Lower bounds from smaller clusters, for a negative biexciton with hole mass 1 and electron mass 1.25

Five point charges move in continuous three-dimensional space, with H = Σ pᵢ²/2mᵢ + Σᵢ<ⱼ qᵢqⱼ/rᵢⱼ and ħ = 1. Particles 1 to 5 have charges −1, −1, −1, +1, +1 and masses 1.25, 1.25, 1.25, 1, 1. E is the bottom of the spectrum, at zero total momentum. No exclusion principle is imposed, as if identical particles were bosons or all had different internal states. Labels such as 14 name groups of particles. Bound E by splitting H.

Bounds are rounded outwards (lower ones down, upper ones up). Gaps, and percentages of them, come from the printed numbers.

If H is split into pieces, E is at least the sum of their ground energies. An attraction −g/r with kinetic energy νk²/2, where the momentum k is conjugate to the separation, has the ground energy −g²/(2ν). An isolated pair has ν = 1/mᵢ + 1/mⱼ:
attracting pairs | g | ν | energy alone
14, 15, 24, 25, 34, 35 | 1 | 1.8 | −5/18

Drop the repulsions (12, 13, 23, 45) and divide each particle's kinetic energy equally among its attractions. Rounded down, the pairs get ν₁₄ = ν₁₅ = ν₂₄ = ν₂₅ = ν₃₄ = ν₃₅ = 11/15, so E ≥ −½[6 × 1/(11/15)] ≥ −4.0910. Tuning the shares was found to gain under 1%.

At zero total momentum p₁ can be eliminated, and any combination Σcₙpₙ with cⱼ − cᵢ = 1 (and c₁ = 0) is conjugate to the separation of i and j. A semidefinite program picks
k₁₄ = 0.592p₂ + 0.592p₃ + p₄ + 0.459p₅, ν₁₄ = 1.138
k₁₅ = 0.592p₂ + 0.592p₃ + 0.459p₄ + p₅, ν₁₅ = 1.138
k₂₄ = −0.592p₂ + 0.408p₄ − 0.133p₅, ν₂₄ = 1.138
k₂₅ = −0.592p₂ − 0.133p₄ + 0.408p₅, ν₂₅ = 1.138
k₃₄ = −0.592p₃ + 0.408p₄ − 0.133p₅, ν₃₄ = 1.138
k₃₅ = −0.592p₃ − 0.133p₄ + 0.408p₅, ν₃₅ = 1.138
To three decimals, Σνk² is 1.595p₂² + 1.595p₃² + 1.797p₄² + 1.797p₅² + 1.595p₂·p₃ + 1.595p₂·p₄ + 1.595p₂·p₅ + 1.595p₃·p₄ + 1.595p₃·p₅ + 1.595p₄·p₅, and twice the kinetic energy is 1.6p₂² + 1.6p₃² + 1.8p₄² + 1.8p₅² + 1.6p₂·p₃ + 1.6p₂·p₄ + 1.6p₂·p₅ + 1.6p₃·p₄ + 1.6p₃·p₅ + 1.6p₄·p₅. Unrounded, the latter minus the former is positive semidefinite. So E ≥ −½[6 × 1/1.138] ≥ −2.6363.

A triple can also keep part of a repulsion. Each takes a positive part of the kinetic form, which fixes its three ν (rounded here, with their shares of the isolated values; the rest of each is spent in triples that lack that pair). Its energy is at least inf (hφ)/φ for its Hamiltonian h and any φ > 0 (Barta). Here log φ is a polynomial of 255 terms in compactified distances, and Bernstein expansions verify the infimum. With optimized shares:
145 (and likewise 245, 345): potential −0.27/r₁₄ − 0.27/r₁₅ + (1/3)/r₄₅, with ν₁₄ = 0.4524 (25%), ν₁₅ = 0.4524 (25%), ν₄₅ < 0.0001. Its pair 14 alone would have −0.08057, and the triple is above −0.08101.
124 (and likewise 125, 134, 135, 234, 235): potential −0.365/r₁₄ − 0.365/r₂₄ + 0.5/r₁₂, with ν₁₄ = 0.5601 (31%), ν₂₄ = 0.5601 (31%), ν₁₂ < 0.0001. Its pair 14 alone would have −0.1189, and the triple is above −0.11910.
So E ≥ −3 × 0.08101 − 6 × 0.11910 ≥ −0.9577.

From above, 300 correlated Gaussians give E ≤ −0.6189, in ball arithmetic. Relative to that energy:
pieces | E ≥ | gap | seconds
pairs, equal shares | −4.0910 | 561% | –
pairs, mixed momenta | −2.6363 | 326% | 0.01
triples | −0.9577 | 55% | 41
Thus −0.9577 ≤ E ≤ −0.6189, from the row for triples. Triples close 83% of the gap that pairs leave.

The rest is uncertified. The triples' own trial energies add up to −0.9553, so up to about 0.71% of their gap comes from bounding them, and the rest from the splitting. With the repulsions dropped, the best triples would give about −2.56. In the Gaussian state the repulsion is 0.654 (12, 13, 23) and 0.260 (45), or 45% of the pairs' gap of 2.0174. Each triple's mean in that state exceeds its bound. The last column is the loss, relative to |E|, of the best splitting without that triple and its copies.
triple | mean | excess, over all copies | loss without it
145 (×3) | −0.05421 | 0.08040 | 31%
124 (×6) | −0.07606 | 0.25824 | 157%

The relaxations' optimal ⟨1/r⟩, beside the Gaussian state's:
pairs | coupling | pairs' optimum | triples' optimum | Gaussians
12, 13, 23 | +1 | dropped | under 0.002 | 0.218
14, 15, 24, 25, 34, 35 | −1 | 0.879 | 0.33 | 0.359
45 | +1 | dropped | 0.044 | 0.260